A donor in a prolate valley and a parabolic well

The masses along x, y and z are 1, 1 and 2. In effective atomic units H = ½p_x² + ½p_y² + 0.25p_z² + 0.25z² − 1/r. Enclose E, the lowest level with L_z = m = 2 and even parity under z → −z, in the 3D continuum.

Bounds are rounded outwards (lower ones down, upper ones up). Gaps and percentages come from the printed numbers.

Without the attraction the spectrum starts at E₀ = 0.25, the zero-point energy of the well.

Lowering every inverse mass to 0.5 and dropping the harmonic term leaves a Coulomb level with n = 3, so E ≥ −1/(2·0.5·3²) ≥ −0.11112. The kinetic energy contains 0.25(p_x² + p_y² + p_z²) and 0.25(p_x² + p_y²). Each can take part of the charge, as a Coulomb problem in 3 and 2 dimensions with n ≥ 3 and 5/2. Shares in the ratio 4.5 : 3.125 give E ≥ −1/15.25 ≥ −0.06558. From above, the trial function r² e^(−λr) with nℓ = 3d has ⟨H⟩ = (13/28)λ² − (1/3)λ + 0.5/λ², and λ = 1.1 gives E ≤ 0.60835.

To prove E ≥ ε, show that H − ε has no negative eigenvalue. For a share t of the kinetic energy, write H − ε = [t(p² + λ²)/2 − 1/r] + W. The bracket is diagonal in the Sturmians, which are Coulomb functions with the common exponent λ and ⟨1/r⟩ = 1. Its entries are tλn − 1, with n = radial nodes + ℓ + 1, so only the first few are negative. W is a sum of squares ‖Xψ‖². Projecting each Xψ on a few Sturmians can only lower it, and leaves a finite matrix (Bazley–Fox).

Take t = 0.5, λ = 0.46 and ε = −0.05291, so that W = 0.25(p_x² + p_y²) + 0.25z² + 0.00001. Drop the last term, which is positive. Let c₁ to c₈ be ψ's coefficients on (nℓ) = 3d, 4d, 5d, 5g, 6d, 6g, 7d, 7g. The bracket is nonnegative on all others, and on these it gives
  −0.31c₁² − 0.08c₂² + 0.15c₃² + 0.15c₄² + 0.38c₅² + 0.38c₆² + 0.61c₇² + 0.61c₈².
Projected on n ≤ 5, the term in p_x² + p_y² adds
  0.2913(c₁ + (17√6/114)c₂ − 0.1149c₃ + (25√7/266)c₄ − (2√14/133)c₅ + 0.07863c₆)²
  + 0.3087(c₂ + (9√14/119)c₃ − (√42/714)c₄ − (4√21/119)c₅ + 0.2153c₆)²
  + 0.2087(c₃ − (√3/54)c₄ + (√6/4)c₅ − (√30/54)c₆)²
  + 0.1278(c₄ + (√10/10)c₆)²
  + 0.1150(c₅)²
  + 0.1150(c₆)².
The term in z² adds
  15.41(c₁ − (√6/2)c₂ + (√21/7)c₃ + (5√7/7)c₄ − (√14/28)c₅ − (√70/14)c₆)²
  + 23.12(c₂ − (3√14/7)c₃ − (10√42/63)c₄ + (3√21/14)c₅ + 2.114c₆ − (√21/21)c₇ − (√2310/63)c₈)².
The sum has the diagonal 15.4, 46.5, 66.4, 79.8, 23.2, 109, 1.71, 14.1. Eliminating c₈ down to c₁ gives the pivots 14.1, 0.658, 10.2, 0.787, 17.8, 0.599, 0.368, 0.018. With no negative pivots, E ≥ −0.05291.

Now every square is projected on n ≤ N + 1 and ℓ ≤ max ℓ + 1. The upper bound is Rayleigh–Ritz's on n ≤ N, with its own λ, and both are checked in interval arithmetic.
N | max ℓ | functions | λ | t | lower | upper | gap/binding | seconds, given λ
3 | 2 | 1 | 1.1 | 0.16 | 0.073 | 0.61 | 6.9 | 0.02
4 | 3 | 2 | 1.2 | 0.12 | 0.103 | 0.58 | 6.1 | 0.03
5 | 4 | 4 | 1.2 | 0.105 | 0.121 | 0.36 | 3.1 | 0.03
7 | 6 | 9 | 1.2 | 0.087 | 0.142 | 0.28 | 1.8 | 0.04
9 | 8 | 16 | 1.2 | 0.078 | 0.154 | 0.233 | 1.0 | 0.03
12 | 11 | 30 | 1.5 | 0.053 | 0.1628 | 0.209 | 0.59 | 0.03
16 | 15 | 56 | 1.5 | 0.05 | 0.1686 | 0.188 | 0.25 | 0.03
22 | 19 | 108 | 2 | 0.031 | 0.1708 | 0.1787 | 0.10 | 0.05
30 | 23 | 198 | 2.5 | 0.021 | 0.17146 | 0.1749 | 0.044 | 0.08
42 | 29 | 378 | 3 | 0.015 | 0.17168 | 0.17267 | 0.013 | 0.2
57 | 37 | 684 | 3 | 0.015 | 0.17172 | 0.17192 | 0.0026 | 0.7
The binding energy obeys 0.07808 ≤ E₀ − E ≤ 0.07828, and relative gaps use its lower end. The earlier lower bounds fall short of the best upper one by 363% (heaviest mass), 304% (split charge) and 288% (the worked projection).

At N = 30 and ε = 0.17146, W = 0.4895(p_x² + p_y²) + 0.2395|p_z − iz|² + 0.0105z² + 0.002415. Without the term in p_x² + p_y², the bound is −1.3; without |p_z − iz|², the bound is 0.17104; without z², the bound is 0.1662.

Keeping only the lowest angular momenta, at N = 30 and the same λ, with t searched afresh:
max ℓ | its weight in ψ at N = 57 (uncertified) | lower | upper
2 | 0.4702 | 0.03 | 0.57
4 | 0.2268 | 0.086 | 0.36
6 | 0.1298 | 0.115 | 0.272
8 | 0.0746 | 0.137 | 0.231
10 | 0.0426 | 0.152 | 0.209

The best Ritz function's moments (uncertified), with the first trial's in brackets, are ⟨1/r⟩ ≈ 0.155 (0.367), ⟨x² + y²⟩ ≈ 66.5 (9.92), ⟨z²⟩ ≈ 0.499 (1.65), ⟨p_x² + p_y²⟩ ≈ 0.153 (1.04) and ⟨p_z²⟩ ≈ 0.502 (0.173).

Other levels, bounded the same way:
sector | level | lower | upper | level − E ≥ | ≤
m = 0, even in z | 1 | −0.537024 | −0.537015 | −0.708944 | −0.708735
m = 1, even in z | 1 | 0.054604 | 0.054609 | −0.117316 | −0.117111

Varying the coefficient of z²:
coefficient of z² | E₀ | binding at least | at most
0.04 | 0.1 | 0.076395 | 0.076410
0.16 | 0.2 | 0.07752 | 0.07794
0.25 | 0.25 | 0.07808 | 0.07828